Rydberg blockade on a 28-site patch of the square lattice, at detuning Δ = 0

28 atoms sit on a square grid of spacing 1 (dots are empty):
  .  .  .  .  1  2
  .  3  .  4  5  6
  .  7  8  9 10 11
 12 13 14 15 16 17
  . 18 19 20 21 22
  . 23  . 24 25 26
  .  .  .  . 27 28
A radius of 2.1 blockades 108 pairs. No such pair may be doubly excited. In units of half the Rabi frequency, H = −Σ σˣᵢ − Δk on the allowed configurations, where k counts excited atoms and Δ = 0. Bound the lowest energy E₀.

Bounds, including those on Hψ/ψ, ⟨k⟩ and the cliques' levels, are rounded outwards (lower ones down, upper ones up). Widths come from the printed bounds.

Keeping the blockade only inside the cliques {1,2,5,6}, {3}, {4,8,9,10,15}, {7,12,13,14,18}, {11,16,17,22}, {19,20,21,24}, {23}, {25,26,27,28} enlarges the space, which can only lower the energy. Each clique is then a superatom whose drive grows as √size, with lowest level −√5 > −2.237, −√4 = −2 and −√1 = −1, so E₀ ≥ −2×2.237 − 4×2 − 2×1 = −14.474.

Off-diagonal elements are ≤ 0, so E₀ ≥ min Hψ/ψ for any ψ > 0 (Barta). The N(k) configurations with k excitations leave at most F(k) atoms free to be excited. Take ψ = 0.49ᵏ. Then Hψ/ψ (last column) is lowest for an excited set that leaves the most free:
k | N | such a set | its free atoms | F | −k/0.49 − 0.49F ≥
0 | 1 | {} | {1…28} | 28 | −13.72
1 | 28 | {2} | {3,4,7,8,9,10,12…28} | 23 | −13.32
2 | 270 | {3,12} | {1,2,5,6,9,10,11,15,16,17,19…28} | 20 | −13.89
3 | 1128 | {3,12,23} | {1,2,5,6,9,10,11,15,16,17,20,21,22,25,26,27,28} | 17 | −14.46
4 | 2101 | {1,3,12,23} | {9,11,15,16,17,20,21,22,25,26,27,28} | 12 | −14.05
5 | 1719 | {1,3,9,12,23} | {17,21,22,25,26,27,28} | 7 | −13.64
6 | 578 | {1,3,11,12,15,23} | {25,26,27,28} | 4 | −14.21
7 | 64 | {1,3,9,12,17,19,25} | {} | 0 | −14.29
So this ψ gives E₀ ≥ −14.46. From above, ψ = 0.45ᵏ weights the rows by N×0.2025ᵏ ≈ 1, 5.67, 11.1, 9.37, 3.53, 0.585, 0.0399, 0.000894. The unrounded weights give ⟨k⟩ ≥ 2.341, so E₀ ≤ −(2/0.45)⟨k⟩ ≤ −10.40.

Now let ψ be any function of k. Barta gives E₀ ≥ −14.04 if every ratio r(k) = ψ(k+1)/ψ(k) has F(k)r(k) ≤ 14.04 − k/r(k−1). Rounding each down:
  r(0) = 14.04/28 → 0.5014
  r(1) = (14.04 − 1/0.5014)/23 → 0.5237
  r(2) = (14.04 − 2/0.5237)/20 → 0.511
  r(3) = (14.04 − 3/0.511)/17 → 0.4805
  r(4) = (14.04 − 4/0.4805)/12 → 0.4762
  r(5) = (14.04 − 5/0.4762)/7 → 0.5057
  r(6) = (14.04 − 6/0.5057)/4 → 0.5438
and finally 14.04 − 7/0.5438 ≈ 1.2 ≥ 0. This is a tridiagonal eigenproblem with squared off-diagonals (k+1)F(k) = 28, 46, 60, 68, 60, 42, 28. Rayleigh's upper bound replaces F(k) by its mean (k+1)N(k+1)/N(k), giving 28, 2²×270/28 ≈ 38.6, 3²×1128/270 ≈ 37.6, 4²×2101/1128 ≈ 29.8, 5²×1719/2101 ≈ 20.5, 6²×578/1719 ≈ 12.1, 7²×64/578 ≈ 5.43.

Barta's and Rayleigh's bounds, each optimized separately, with parameters counted after symmetry and widths relative to the 10.8309 that driving provably gains:
  ψ(k), from the two tridiagonal eigenvalues (7 parameters): [−14.0312, −10.4559], 33%
  a factor per excited atom (17 parameters, 0.1 s): [−13.3683, −10.7733], 24%
  × a function of k (23 parameters, 0.3 s): [−12.1088, −10.7881], 12%
  × a factor per free atom (39 parameters, 0.7 s): [−11.1170, −10.8277], 2.7%
  × pair factors at distance 2 in the blockade graph (113 parameters, 10 s): [−10.9610, −10.8290], 1.2%
  eigenvector (all 5889 configurations): [−10.8310, −10.8309]

Eigenvectors also give E₀ ≥ −10.2098 at Δ = −0.25 and −11.5186 at 0.25. By concavity in Δ, the ground state's ⟨k⟩ lies between 4(10.8309 − 10.2098) = 2.4844 and 4(11.5186 − 10.8309) = 2.7508.